Weighted cluster bounds for the Hubbard model on the two-leg ladder at n = 1

Spin-½ electrons move on an infinite one-dimensional lattice with sites A and B in each cell. Each cell's bonds, with the far end's cell offset in brackets, are of two types:
  α (legs): A–A(1), B–B(1), with t = 1
  β (rungs): A–B, with t = 1.5
Each site has three bonds.

  H = −Σ_bonds t T_ij + Σ_sites (U/2) q_i²,

with T_ij = Σ_σ (c†_iσ c_jσ + h.c.) and q_i = n_i − 1. Here U = 10. There is n = 1 electron per site, and e is the ground-state energy per site. How well do clusters of 2 to 8 sites, and stars, bound e from below?

Bounds are rounded outwards (lower ones down, upper ones up), and levels are rounded down unless marked “about”. Unless stated otherwise, gaps and percentages come from the printed numbers.

Single bonds. Sharing each site's terms equally among its bonds writes H as a sum of two-site operators h.
  α, 2 per cell: h = −T_12 + (5/3)(q_1² + q_2²). Its covalent and even ionic singlets form [[0, −2], [−2, 10/3]]. With N = 0 to 4 electrons the lowest levels are 10/3, 2/3, 5/3 − (1/3)√61 ≥ −0.9368, 2/3 and 10/3.
  β, 1 per cell: h = −1.5 T_12 + (5/3)(q_1² + q_2²). Its covalent and even ionic singlets form [[0, −3], [−3, 10/3]]. The levels are 10/3, 1/6, 5/3 − (1/3)√106 ≥ −1.7653, 1/6 and 10/3.
The minima add, so e ≥ [2 × (−0.9368) − 1.7653]/2 ≥ −1.8195.

Stars. Give each site its own terms and half of each of its bonds. Its neighbours then enter through a single orbital 2, with hopping ½√(Σt²).
  Σt² = 2 × 1² + 1.5², so h = −√1.0625 T_12 + 5 q_1², with lowest levels 5, 2.5 − 0.75√13 ≥ −0.2042, 2.5 − 0.5√42 ≥ −0.7404, 2.5 − 0.75√13 ≥ −0.2042 and 5 for N = 0 to 4.
So e ≥ 2 × (−0.7404)/2 = −0.7404.

Upper bounds come from trial states. Uncorrelated sites, filled at random so as to minimize just the on-site terms, have energy 0. A Hartree–Fock state in a doubled cell (local spins up to 0.46, hardly any net spin) gives e ≤ −0.40607. Matrix-product states of bond dimension 16, 40 and 100 give e ≤ −0.50696, −0.51235 and −0.51241. A gap is the distance from a lower bound to −0.51241, relative to the energy 0.51241 gained over the uncorrelated sites.

Anderson's clusters. Averaging a ground state over the lattice's symmetries keeps its energy and gives equivalent terms equal means. All sites are equivalent. So if a cluster operator h has the same total coefficient, for each type of term, as one cell of H, then 2e = ⟨h⟩, which is at least the lowest level λ of h over all sectors of particle number and Sᶻ. Particle–hole symmetry makes a chemical potential unnecessary. A cluster's means refer to the lowest state of h, or to a mixture if there are several. The table gives the lower bound on e when each total is shared equally, and when the shares are optimized. Sites are named by position, so B1 is site B of cell 1.
row | sites | shape | bonds | largest sector | equal weights | optimized | gap | seconds
(a) | A0 B0 A1 | path | 1α 1β | 9 | −1.15917 | −0.98288 | 92% | <0.1
(b) | A0 B0 A1 B1 | 4-ring | 2α 2β | 36 | −0.78823 | −0.78823 | 54% | <0.1
(c) | A0 A1 B1 A2 | star | 2α 1β | 36 | −0.96335 | −0.69572 | 36% | <0.1
(d) | A0 B0 A1 B1 A2 | 4-ring, one dangling site | 3α 2β | 100 | −0.71672 | −0.60817 | 19% | 0.1
(e) | A0 B0 A1 B1 A2 B2 | two 4-rings | 4α 3β | 400 | −0.62988 | −0.55870 | 9.0% | 0.2
(f) | A0 B0 A1 B1 A2 B2 A3 | two 4-rings, one dangling site | 5α 3β | 1225 | −0.63539 | −0.54011 | 5.4% | 2
(g) | A0 B0 A1 B1 A2 B2 A3 B3 | three 4-rings | 6α 4β | 4900 | −0.58454 | −0.52233 | 1.9% | 4
With equal weights (f) loses to some smaller cluster. Optimized, (e) with 6 sites beats every equal-weight row. At equal size, optimized (c) beats (b) despite having fewer bonds.

Number the sites as listed, from 1. Row (a) has bonds α 13, β 12. Its optimized weights round to
  h = −2 T_13 − 1.5 T_12 + 8.24 q_1² − 0.18 q_2² + 1.94 q_3².
With 0, 1, 2, … electrons the lowest levels are about 10.00, 0.95, −1.966, −1.966, −1.966, 0.95, 10.00. The proved minimum gives e ≥ −1.96650/2 = −0.98325. A separate certificate, not shown, has less rounded coefficients, and its own minimum over all particle numbers gives −0.98288.

Row (d) has bonds α 13 24 35, β 12 34. Its optimized weights round to
  h = −0.95 T_13 − 0.42 T_24 − 0.63 T_35 − 0.39 T_12 − 1.11 T_34 + 1.21 q_1² + 0.91 q_2² + 6.35 q_3² + 1.58 q_4² − 0.05 q_5².
The levels are about 10.00, 3.19, 0.82, −0.31, −1.214, −1.216, −1.214, −0.31, 0.82, 3.19, 10.00. The proved minimum gives e ≥ −1.21643/2 ≥ −0.60822. A separate certificate with less rounded coefficients gives −0.60817.

Row (e) has bonds α 13 24 35 46, β 12 34 56. Its optimized weights round to
  h = −2(T_13 + T_24 + T_35 + T_46)/4 − 0.32(T_12 + T_56)/2 − 1.18 T_34 + 1.65(q_1² + q_2² + q_5² + q_6²)/4 + 8.35(q_3² + q_4²)/2.
The levels are about 10.00, 4.54, 0.75, 0.19, −0.32, −0.76, −1.117, −0.76, −0.32, 0.19, 0.75, 4.54, 10.00. The proved minimum gives e ≥ −1.11740/2 = −0.55870.

Row (g) has bonds α 13 24 35 46 57 68, β 12 34 56 78. In its certificate, h is the sum over rows of the coefficient times the average of the operators.
operators | equal share | mean at equal shares (uncertified) | optimized coefficient, rounded
T_ij on α bonds, total −2:
  T_13, T_24, T_57, T_68 | 2/3 | 0.50 | −0.97
  T_35, T_46 | 1/3 | 0.54 | −1.03
T_ij on β bonds, total −1.5:
  T_12, T_78 | 1/2 | 0.80 | −0.04
  T_34, T_56 | 1/2 | 0.59 | −1.46
q_i², total 10:
  q_1², q_2², q_7², q_8² | 1/2 | 0.08 | 0
  q_3², q_4², q_5², q_6² | 1/2 | 0.10 | 10
The levels are about 10.00, 6.24, 2.96, 0.87, −0.99, −1.002, −1.029, −1.035, −1.046, −1.035, −1.029, −1.002, −0.99, 0.87, 2.96, 6.24, 10.00. The proved minimum gives e ≥ −1.04561/2 ≥ −0.52281. A separate certificate with less rounded coefficients gives −0.52233. Equal weights let ⟨T_12⟩ exceed ⟨T_34⟩ by 0.21, and the optimum brings both to about 0.81.

Reweighting (g) gains 0.06221, or 86% of its gap at equal weights. By the unrounded bounds of separate runs, reweighting only T_ij gives 7% of that gain and only q_i² gives 2%.

The gap 0.00992 of (g) splits among the terms of H by the difference of their uncertified means:
term | coefficient per site | mean in the bound | in the best trial state | part of the gap
T_ij on α bonds | −1 | 0.33685 | 0.28217 | 0.0547
T_ij on β bonds | −0.75 | 0.80676 | 0.83932 | −0.0244
q_i² | 5 | 0.08392 | 0.07985 | −0.0204

Result: −0.52233 ≤ e ≤ −0.51241, a gap of 1.9%. The lower bound comes from the separate certificate for row (g). The best mean-field energy found, −0.40607, is too high by 0.10634 to 0.11626.